Casimir inequalities for the spin-(1, 1, ½, ½) Heisenberg four-leg tube

Each cell n ∈ ℤ has spins aₙ, bₙ, cₙ and dₙ of lengths 1, 1, ½ and ½ (ħ = 1), and

H = Σₙ [2 (aₙ·aₙ₊₁ + bₙ·bₙ₊₁ + cₙ·cₙ₊₁ + dₙ·dₙ₊₁) + aₙ·bₙ + aₙ·cₙ + bₙ·dₙ + cₙ·dₙ].

Bound the ground-state energy per cell, e, in exact rationals by adding angular momenta.

Bounds are rounded outwards (lower ones down, upper ones up). The gap and percentages come from the printed bounds.

Averaged over n, let x = ⟨aₙ·aₙ₊₁ + bₙ·bₙ₊₁⟩/2, y = ⟨cₙ·cₙ₊₁ + dₙ·dₙ₊₁⟩/2, z = ⟨aₙ·bₙ⟩, u = ⟨aₙ·cₙ + bₙ·dₙ⟩/2 and v = ⟨cₙ·dₙ⟩, so that e = 4x + 4y + z + 2u + v. A block here is two groups of spins, with one coupling inside each and one between them. The pairs in a group of total length A add up to [A(A + 1) − Σs(s + 1)]/2, and groups of lengths A ≥ B have a scalar product in [−B(A + 1), AB]. A block's lowest level, averaged over its images under the lattice's symmetries, is a linear inequality on the means, and a linear program combines these.

Single bonds give x ≥ −2, y ≥ −3/4, z ≥ −2, u ≥ −1 and v ≥ −3/4, so e ≥ −8 − 3 − 2 − 2 − 3/4 = −63/4 = −15.75.

Blocks of three spins:
- a₂·(a₁ + a₃) ≥ −1×(2 + 1), so x ≥ −3/2 (the last optimum had −2).
- a₁·(b₁ + a₂) ≥ −1×(2 + 1), so x + z ≥ −3 (was −4).
- c₂·(c₁ + c₃) ≥ −½×(1 + 1), so y ≥ −1/2 (was −3/4).
- c₂·(c₁ + a₂) ≥ −½×(3/2 + 1), so y + u ≥ −5/4 (was −7/4).
- d₁·(b₁ + c₁) ≥ −½×(3/2 + 1), so u + v ≥ −5/4 (was −7/4).
Then e = 3x + (x + z) + 3y + (y + u) + (u + v) ≥ −9/2 − 3 − 3/2 − 5/4 − 5/4 = −23/2 = −11.5. An optimal point is x = −3/2, y = −1/2, z = −3/2, u = −3/4, v = −1/2.

Blocks of four spins:
- a₂·(a₁ + b₂ + a₃) ≥ −1×(3 + 1), so 2x + z ≥ −4 (was −9/2).
- a₂·(a₁ + c₂ + a₃) ≥ −1×(5/2 + 1), so 2x + u ≥ −7/2 (was −15/4).
- c₂·(c₁ + a₂ + c₃) ≥ −½×(2 + 1), so 2y + u ≥ −3/2 (was −7/4).
- c₂·(c₁ + d₂ + c₃) ≥ −½×(3/2 + 1), so 2y + v ≥ −5/4 (was −3/2).
Then e = (2x + z) + (2x + u) + (2y + u) + (2y + v) ≥ −4 − 7/2 − 3/2 − 5/4 = −41/4 = −10.25. An optimal point is x = −17/12, y = −5/12, z = −7/6, u = −2/3, v = −5/12. Such blocks of five or six gain nothing in x, y, z, u and v alone.

All two-group blocks of up to six among nine consecutive spins (ordered a₁, b₁, c₁, d₁, a₂, …), with 16 unknowns, stay at −41/4.

From above, take products of blocks in which two groups at full length are coupled to their least total spin. The projection theorem gives the moments, and a bond between blocks has their product. Periods of 1 and 2 cells were searched.
- Single spins, repeated every two cells: point a₁, d₁, b₂, c₂ up and b₁, c₁, a₂, d₂ down. Then x = −1, y = −1/4, z = −1, u = −1/2 and v = −1/4, so e ≤ −29/4 = −7.25.
- Pairs: nothing lower was found.
- Up to four spins: nothing lower was found.

Numerically, weighted clusters of 10 spins certify e ≥ −10.405 (0.2 s for the best cluster tried), and a matrix-product state of bond dimension 32 certifies e ≤ −8.967 (2 s). The gap between the rational bounds −41/4 and −29/4 is 3.00, about 33% of |e| ≈ 8.967.

The matrix-product state has x = −1.2774, y = −0.3754, z = −1.0411, u = −0.5230 and v = −0.2692 (uncertified). Its excess over −41/4, which includes its own error, is the sum of each inequality's slack times its multiplier:

inequality | slack | multiplier | product
2x + z ≥ −4 | 0.4041 | 1 | 0.4041
2x + u ≥ −7/2 | 0.4222 | 1 | 0.4222
2y + u ≥ −3/2 | 0.2262 | 1 | 0.2262
2y + v ≥ −5/4 | 0.2300 | 1 | 0.2300

These products, from the rounded means, add up to 1.2825.

With coupling J on the z, u and v bonds, e = 4x + 4y + Jz + 2Ju + Jv. Other blocks then matter too:
- a₂·(a₁ + b₂ + c₂ + a₃) ≥ −1×(7/2 + 1), so 2x + z + u ≥ −9/2.
- c₂·(c₁ + a₂ + d₂ + c₃) ≥ −½×(5/2 + 1), so 2y + u + v ≥ −7/4.
- a₁·(b₁ + c₁) ≥ −1×(3/2 + 1), so z + u ≥ −5/2.

J | optimal x, y, z, u, v | e ≥
0 to 2 | −3/2, −1/2, −1, −1/2, −1/4 | −8 − (9/4)J
2 to 8 | −1, −1/4, −3/2, −1, −1/4 | −5 − (15/4)J